Deep tunnelling of CD₃ in N-iodomethylamine

The CD₃ group of N-iodomethylamine (SMILES CNI) turns about its C–N bond. In cm⁻¹, on 2π-periodic functions,

H = −3.26 d²/dφ² + V, V = 1270(1 − cos 3φ)/2 − (1 − cos 6φ)/2.

V was fitted to MP2/def2-TZVPP energies along a relaxed scan, and F = 3.26 comes from the reduced moment of inertia; the rounded numbers define H.

The ground state, of energy E₀, has period 2π/3. The lowest level whose state gains a phase exp(2πi/3) over that angle lies higher by δ. Bound δ without subtracting two energies. All claims are about this model, not about experiment.

Bounds on E₀, δ and the integrals M and R are rounded outwards (lower ones down, upper ones up), but the tabulated q± and ψ± to the nearest. Ratios, percentages and bounds on δ come from the printed numbers.

Put θ = 3φ, let ψ be the ground state, and write M = ∫ψ² dθ and R = ∫ψ⁻² dθ over one period. Write the other state as fψ, with f(θ + 2π) = exp(2πi/3)f(θ). Then δ = min 29.34∫ψ²|f′|²/∫ψ²|f|². Over any period f changes by √3|f|, so by Cauchy–Schwarz 3|f|² ≤ R∫ψ²|f′|², and δ ≥ 88.02/(MR). Since 4·1 < 1270, V rises all the way from θ = 0 to π, and ψ falls. Now try f = 1 + (exp(2πi/3) − 1)t, with t(θ) = R⁻¹∫₀^θ ψ⁻². It has |f|² = 1 − 3t(1 − t), and ψ²t ≤ θ/R up to π, so ∫ψ²|f|² ≥ M − 3π²/R and δ ≤ 88.02/(MR − 3π²).

A rough E₀ is enough. With c = cos θ, exp(3.16c) has local energy 341.0225 − 542.2856c + 293.9775c² ≥ 90.9, which is Barta's lower bound. The state cos^12(θ/2) has ⟨c⟩ = 12/13 and energy 29.34·12²/92 + 1270/26 − 25/(13·14) ≈ 45.92 + 48.85 − 0.14. So 90.9 ≤ E₀ ≤ 94.7.

Start at the barrier top with ψ = 1, ψ′ = 0, and follow ψ″ = qψ, q = (V − E₀)/29.34, into the well. By Sturm's comparison a larger q makes ψ larger. On 4 steps of 45°, use q₊ = (max V − 90.9)/29.34 or q₋ = (min V − 94.7)/29.34, with values of ψ± at each step's end:

θ | V | q₋ | q₊ | ψ₋ | ψ₊
180° to 135° | 1270.0 to 1083.5 | 33.70 | 40.19 | 47.8 | 72.7
135° to 90° | 1083.5 to 634.0 | 18.38 | 33.83 | 1630 | 7320
90° to 45° | 634.0 to 185.5 | 3.094 | 18.51 | 10900 | 252000
45° to 0° | 185.5 to 0.0 | −3.228 | 3.224 | held | 1710000

The first entries are cosh(5.805π/4) and cosh(6.339π/4). ψ₋ is held constant from the step on which it would turn down, since the true ψ keeps rising. Integrating exactly, M ≤ 2∫ψ₊² ≤ 1.41×10¹² and R ≤ 2∫ψ₋⁻² ≤ 0.345, which already proves δ ≥ 1.80×10⁻¹⁰ cm⁻¹. The table refines the steps, and its starred rows use 94.51 ≤ E₀ ≤ 94.511, from 13 plane waves and a Schur complement.

steps | M | R | δ | upper/lower | time
4 | [2.42×10⁸, 1.41×10¹²] | [0.315, 0.345] | [1.80×10⁻¹⁰, 1.16×10⁻⁶] | 6400 | 1 ms
20 | [1.36×10¹⁰, 8.02×10¹⁰] | [0.3157, 0.3177] | [3.45×10⁻⁹, 2.06×10⁻⁸] | 6.0 | 2 ms
100 | [2.71×10¹⁰, 4.17×10¹⁰] | [0.31593, 0.31667] | [6.66×10⁻⁹, 1.03×10⁻⁸] | 1.55 | 9 ms
500 | [3.10×10¹⁰, 3.65×10¹⁰] | [0.31600, 0.31657] | [7.61×10⁻⁹, 8.99×10⁻⁹] | 1.18 | 40 ms
2500 | [3.19×10¹⁰, 3.55×10¹⁰] | [0.31602, 0.31655] | [7.83×10⁻⁹, 8.74×10⁻⁹] | 1.12 | 200 ms
2500* | [3.207×10¹⁰, 3.252×10¹⁰] | [0.3165097, 0.3165185] | [8.55×10⁻⁹, 8.68×10⁻⁹] | 1.015 | 200 ms
20000* | [3.2268×10¹⁰, 3.2323×10¹⁰] | [0.3165134, 0.3165147] | [8.603×10⁻⁹, 8.619×10⁻⁹] | 1.0019 | 1.5 s

At 2500 steps the rough E₀ accounts for 87% of ln(upper/lower). In the end E₀ is known to 0.001 cm⁻¹ and δ to 1.6×10⁻¹¹, or 0.19% of itself; subtraction would need both levels to 13 digits (uncertified, it gives 8.6108×10⁻⁹). Half a tunnelling period of the CD₃ group in N-iodomethylamine is about 0.0019 s. Mathieu's deep-well formula 176.04·√(2/π)·s^(3/4)·exp(−4√s), with s = 1270/29.34 ≈ 43.2856 and the term −1(1 − cos 6φ)/2 ignored, gives 8.82×10⁻⁹, or 1.03 times the lower bound.

Gaps and ratios use the printed bounds unless stated. Intermediate decimals and uncertified values are each rounded from full precision. The final bounds are the row with 20000 steps, and the worked staircase is the first row.